Casimir bounds for spins 2 on a square trapezohedron

All 10 sites have spin s = 2. H = Σ J Sᵢ·Sⱼ over 16 bonds:
J = 2 on 1–9, 2–10, 3–9, 4–10, 5–9, 6–10, 7–9, 8–10
J = 1 on 1–2, 1–8, 2–3, 3–4, 4–5, 5–6, 6–7, 7–8
Bound E₀, the lowest of its 9,765,625 energies, by splitting H into solvable pieces.

Bounds are rounded outwards (lower ones down, upper ones up). Gaps, the slack and its shares come from the printed numbers.

If H is a sum of pieces, E₀ is at least the sum of their lowest eigenvalues. S(A) sums the spins on the sites A, so S(A)² = Σ s(s+1) + 2Σ Sᵢ·Sⱼ. Two such spins of sizes a and b, coupled to c (written a ⊗ b → c), have S(A)·S(B) = [c(c+1) − a(a+1) − b(b+1)]/2. Images are under the 16 symmetries generated by (2 8)(3 7)(4 6) and (1 2 3 4 5 6 7 8)(9 10).

Minimizing each bond, E₀ ≥ −8×2×(2 + 1) − 8×2×2×(2 + 1) = −144. That would need S₉·S(1,3,5,7) = −4×6 = −24, below its minimum −18.

A star is a site with some of its neighbours. A linear program shares the couplings among stars:
  1.5 S₉·S(1,3,5,7) ≥ −1.5×2×(8 + 1) = −27; likewise S₁₀·S(2,4,6,8)
  0.5 S₁·S(2,8,9) ≥ −0.5×2×(6 + 1) = −7 [8 images]
Pairs in several pieces get their full J: 2×0.5 = 1 on 1–2; 1.5 + 0.5 = 2 on 1–9 (and pairs equivalent by symmetry). So E₀ ≥ −2×27 − 8×7 = −110. Bicliques such as S(1,3)·S(2,9) gain nothing.

Any state's mean energy bounds E₀ from above. A collinear state with 2, 4, 6, 8, 9 down satisfies every bond and gives −8×8 − 8×4 = −96. In a coupled state Sᵢ acts as gᵢS(A) (projection theorem), with g = 1 at first. Joining A to B adds the energy K times the product S(A)·S(B), where K = Σ J gᵢgⱼ over the bonds between them:
  Align S(1,3,5,7) to 8: g = 1/4.
  Align S(2,4,6,8) to 8: g = 1/4.
  S(2,4,6,8) with S₁₀, 8 ⊗ 2 → 6: product (42 − 72 − 6)/2 = −18, K = 4×2×(1/4) = 2, energy −36; g scales by (72 − 18)/42 = 9/7 and −2/7.
  S(2,4,6,8,10) with S₉, 6 ⊗ 2 → 8: product (72 − 42 − 6)/2 = 12, K = 0, energy 0; g scales by (42 + 12)/72 = 3/4 and 1/4.
  S(1,3,5,7) with S(2,4,6,8,9,10), 8 ⊗ 8 → 0: product (0 − 72 − 72)/2 = −72, K = 8×1×(27/112)×(1/4) + 4×2×(1/4)×(1/4) = 55/56, energy −495/7.
So E₀ ≤ −36 − 495/7 = −747/7, with S = 0.

method | certified E₀ | relative gap to −107.87
16 bonds | ≥ −144.00 | 33%
+ 54 stars | ≥ −110.00 | 2.0%
+ 8 bicliques | ≥ −110.00 | 2.0%
+ mixtures of S(A)², S(B)², S(A)·S(B) (<0.1 s) | ≥ −110.00 | 2.0%
SDP, ⟨O†O⟩ ≥ 0 for O linear in the spins (7 moments, <0.1 s) | ≥ −144.01 | 34%
SDP, O quadratic (99 moments, <0.1 s) | ≥ −107.98 | 0.10%
collinear | ≤ −96.00 | 11%
coupled | ≤ −106.71 | 1.1%
matrix-product state (80 multiplets kept, S = 0, 0.9 s) | ≤ −107.87 | 0

Uncertified ⟨Sᵢ·Sⱼ⟩, averaged over images, in the matrix-product state (coupled state in brackets): −4.56 (−4.34) on 1–2, −4.46 (−4.50) on 1–9. The last split's slack, −107.87 + 110 = 2.13, divides among its pieces by how far their means in that state (from unrounded correlations) exceed their minima:
piece | mean | minimum | share with images
0.5 S₁·S(2,8,9) | −6.793 | −7 | 78%
1.5 S₉·S(1,3,5,7) | −26.765 | −27 | 22%